Inner projections for two particles on a sphere around a magnetic monopole, with inverse-quartic repulsion

Two charged particles on a sphere that is pierced evenly by six flux quanta have H = ½(π₁² + π₂²) + V, with V = 30/r⁴ along the chord r, for unit radius. The π are kinetic momenta, every Landau level is kept, and there is no Zeeman term. E is the lowest level with total angular momentum 0, whose states are spatially symmetric.

Bounds are rounded outwards (lower ones down, upper ones up). Gaps come from the printed numbers.

Write the state as f(r) times the free state in the lowest Landau level. On f, H = 3 + K + V, and means ⟨…⟩ have the weight r¹³ on [0, 2]. Here Krᵏ = ¼k(k + 14) rᵏ − k(k + 12) rᵏ⁻², so Kr = −13/r + (15/4)r and Kr² = −28 + 8r². Its levels are 0, 8, 18, … ⟨Krᵏ⟩ = 0 and ⟨r⟩ = 28/15 give ⟨r⁻¹⟩ = 7/13, ⟨r²⟩ = 7/2, ⟨r³⟩ = 112/17, ⟨r⁴⟩ = 112/9, ⟨r⁵⟩ = 448/19, ⟨r⁶⟩ = 224/5, ⟨r⁷⟩ = 256/3 and ⟨r⁸⟩ = 1792/11.

Schwarz's inequality gives V ≥ |g⟩⟨g|/⟨g²/V⟩ for any g. Choosing g = (K − ε)f makes this weaker repulsion solvable: it lifts as many of K's levels above ε as the quadratic form G = ⟨fg⟩ + ⟨g²/V⟩ has negative directions. Try f = 1, with Kf = 0 and 1/V = r⁴/30:
⟨r⁴f²⟩ = ⟨r⁴⟩ = 112/9.
So G = (56/135)ε² − ε, negative from 0 to 2.411. Hence E − 3 ≥ 2.410.

At ε = 2.526, one level must be lifted:
f = 1 − 1.5r + 0.14r²
g = 19.5/r − 6.446 − 1.836r + 0.76636r²
⟨fg⟩ ≈ −4.247391
⟨g²/V⟩ ≈ 4.247105.
G ≈ −0.000286 < 0, so E − 3 ≥ 2.526. Bazley's projection on 1, 2, 4, 8 and 16 of K's eigenfunctions gives 2.410, 2.5220, 2.5261668, 2.526172609 and 2.526172668.

Building f from the first n of 1, r, r², …, with Rayleigh–Ritz in the same, encloses E − 3. Gaps are relative to V's shift of this level, about 2.53.
n | lower | upper | gap | time
2 | 2.52567 | 2.52635 | 0.027% | 7 ms
3 | 2.526165 | 2.526180 | 0.00059% | 10 ms
4 | 2.5261677 | 2.5261755 | 0.00031% | 10 ms
6 | 2.526172624 | 2.526172678 | 2.1×10⁻⁶% | 20 ms
So, with Bazley's lower bound, 5.526172668 ≤ E ≤ 5.526172678.